Cluster expansion of a lattice gas on the centred rectangular lattice: how to share the energy among clusters

The infinite centred rectangular lattice consists of the integer points (x, y) with x + y even, with metric R² = x² + 2y². Each site has an occupation n = 0 or 1, and H = Σ V nᵢnⱼ + Σ W nᵢnⱼnₖ − Σ μ nᵢ, counting each pair once, with couplings labelled by symmetry class. W acts on every image of the triangle (0,0), (2,0), (1,1) (2 per site).

class | R² | example | pairs per site
1 | 3 | (0,0) to (1,1) | 2
2 | 4 | (0,0) to (2,0) | 1
3 | 8 | (0,0) to (0,2) | 1

Bound the ground-state energy per site, E₀, for (V₁, V₂, V₃, W, μ) = (8, 1, 1, −4, 4), (8, 6, 1, 2, 37) and (4, 3, 1, −1, 15).

With spatial averages θ = ⟨n⟩, P = ⟨nᵢnⱼ⟩ and T = ⟨nᵢnⱼnₖ⟩, the energy per site is E = 2V₁P₁ + V₂P₂ + V₃P₃ + 2WT − μθ. If a cluster's energy ε averages to E over its symmetry images, then E₀ ≥ min ε. Equal shares divide each coefficient by the number of such terms in the cluster. Optimized shares, from a linear program, move weight between terms that are congruent under the lattice's symmetries. Consistent marginals also allow differences of congruent products that are not in H, which average to zero too. Every bound is checked exactly on all states. The clusters need not be nested, and a site's letter also stands for its value.

sites | cluster | terms in θ, P₁, P₂, P₃, T | states up to symmetry
5 | a (0,0), b (2,0), c (1,1), d (0,2), e (2,2) | 5, 4, 2, 2, 2 | 14
6 | a (1,−1), b (0,0), c (2,0), d (0,2), e (2,2), f (1,3) | 6, 4, 2, 2, 2 | 24
7 | a (0,0), b (2,0), c (−1,1), d (1,1), e (3,1), f (0,2), g (2,2) | 7, 8, 4, 2, 6 | 48
10 | a (−2,0), b (0,0), c (2,0), d (−3,1), e (−1,1), f (1,1), g (3,1), k (−2,2), l (0,2), m (2,2) | 10, 12, 7, 3, 10 | 312
12 | a (0,−2), b (2,−2), c (−1,−1), d (1,−1), e (3,−1), f (0,0), g (2,0), k (−1,1), l (1,1), m (3,1), o (0,2), p (2,2) | 12, 16, 7, 7, 12 | 1104

The 5-site cluster can be checked by hand. The table below lists its states up to symmetry, with their sums of the terms in θ, P₁, P₂, P₃, T, and their energies.
For (8, 1, 1, −4, 4), equal shares for (θ, P₁, P₂, P₃, T) are (−4/5, 4, 1/2, 1/2, −4), which gives ε₁ ≥ −8/5. Adding (2/15)(a + b + d + e) − (8/15)c, which averages to 0, gives ε₁′ ≥ −4/3.
For (8, 6, 1, 2, 37), equal shares are (−37/5, 4, 3, 1/2, 2), which gives ε₂ ≥ −113/5. Adding (7/5)(a + b + d + e) − (28/5)c, which averages to 0, gives ε₂′ ≥ −17.
For (4, 3, 1, −1, 15), equal shares are (−3, 2, 3/2, 1/2, −1), which gives ε₃ ≥ −8. Adding (1/2)(a + b + d + e) − 2c, which averages to 0, gives ε₃′ ≥ −6.

abcde | sums of its terms | 10ε₁ | 6ε₁′ | 10ε₂ | 2ε₂′ | 2ε₃ | 2ε₃′
00000 | 0, 0, 0, 0, 0 | 0 | 0 | 0 | 0 | 0 | 0
00001 | 1, 0, 0, 0, 0 | −8 | −4 | −74 | −12 | −6 | −5
00011 | 2, 0, 1, 0, 0 | −11 | −5 | −118 | −18 | −9 | −7
00100 | 1, 0, 0, 0, 0 | −8 | −8 | −74 | −26 | −6 | −10
00101 | 2, 1, 0, 0, 0 | 24 | 12 | −108 | −30 | −8 | −11
00111 | 3, 2, 1, 0, 1 | 21 | 11 | −92 | −24 | −9 | −11
01001 | 2, 0, 0, 1, 0 | −11 | −5 | −143 | −23 | −11 | −9
01010 | 2, 0, 0, 0, 0 | −16 | −8 | −148 | −24 | −12 | −10
01011 | 3, 0, 1, 1, 0 | −14 | −6 | −187 | −29 | −14 | −11
01101 | 3, 2, 0, 1, 0 | 61 | 35 | −137 | −33 | −9 | −11
01110 | 3, 2, 0, 0, 0 | 56 | 32 | −142 | −34 | −10 | −12
01111 | 4, 3, 1, 1, 1 | 58 | 34 | −121 | −27 | −10 | −11
11011 | 4, 0, 2, 2, 0 | −12 | −4 | −226 | −34 | −16 | −12
11111 | 5, 4, 2, 2, 2 | 60 | 36 | −100 | −20 | −10 | −10

For (8, 1, 1, −4, 4), take particles only where x ≡ 0 mod 2 (2-site cell). Its moments (θ, P₁, P₂, P₃, T) are (1/2, 0, 1/2, 1/2, 0), so E₀ ≤ −1. The table gives a lowest state of each cluster under equal shares, and its lower bounds. Gaps, in brackets, are relative to the ordering energy (a uniformly random configuration’s energy minus this one’s), 3/2 + 1 = 5/2. Consistent marginals gain nothing over optimized shares on these clusters. An entry “same” repeats the bound to its left.

sites | lowest state | equal | optimized
5 | 01010 | −8/5 (24%) | −4/3 (13%)
6 | 011001 | −3/2 (20%) | same
7 | 0011100 | −17/14 (8.6%) | −1
10 | 0101001010 | −19/15 (11%) | −1
12 | 011000000110 | −4/3 (13%) | −1

So E₀ = −1. On 5 sites equal shares pick 01010, which, averaged over the cluster's symmetries, gives ⟨c⟩ = 0 but ⟨a⟩ = 1/2, although these are congruent.

For (8, 6, 1, 2, 37), take vacancies only where x ≡ 0 mod 3 (3-site cell). Its moments are (2/3, 1/3, 1/3, 2/3, 0), so E₀ ≤ −50/3. Gaps, in brackets, are relative to the ordering energy, −49/4 + 50/3 = 53/12. Consistent marginals gain nothing over optimized shares on these clusters.

sites | lowest state | equal | optimized
5 | 11011 | −113/5 (134%) | −17 (7.5%)
6 | 011110 | −53/3 (23%) | −17 (7.5%)
7 | 1110111 | −138/7 (69%) | −50/3
10 | 1111001111 | −2083/105 (72%) | −50/3
12 | 111010110111 | −545/28 (63%) | −50/3

So E₀ = −50/3.

For (4, 3, 1, −1, 15), take vacancies only at (0,0), with periods (2,2), (2,−2) (4-site cell). Its moments are (3/4, 1/2, 1/2, 1/2, 1/4), so E₀ ≤ −23/4. Gaps, in brackets, are relative to the ordering energy, −19/4 + 23/4 = 1. Consistent marginals gain nothing over optimized shares on these clusters.

sites | lowest state | equal | optimized
5 | 11011 | −8 (225%) | −6 (25%)
6 | 011001 | −6 (25%) | same
7 | 0110110 | −46/7 (82%) | −23/4
10 | 1111001111 | −139/21 (87%) | −23/4
12 | 111010010111 | −48/7 (111%) | −23/4

So E₀ = −23/4.

The linear programs for the two largest clusters took 0.2 s on 10 sites and 0.6 s on 12 sites.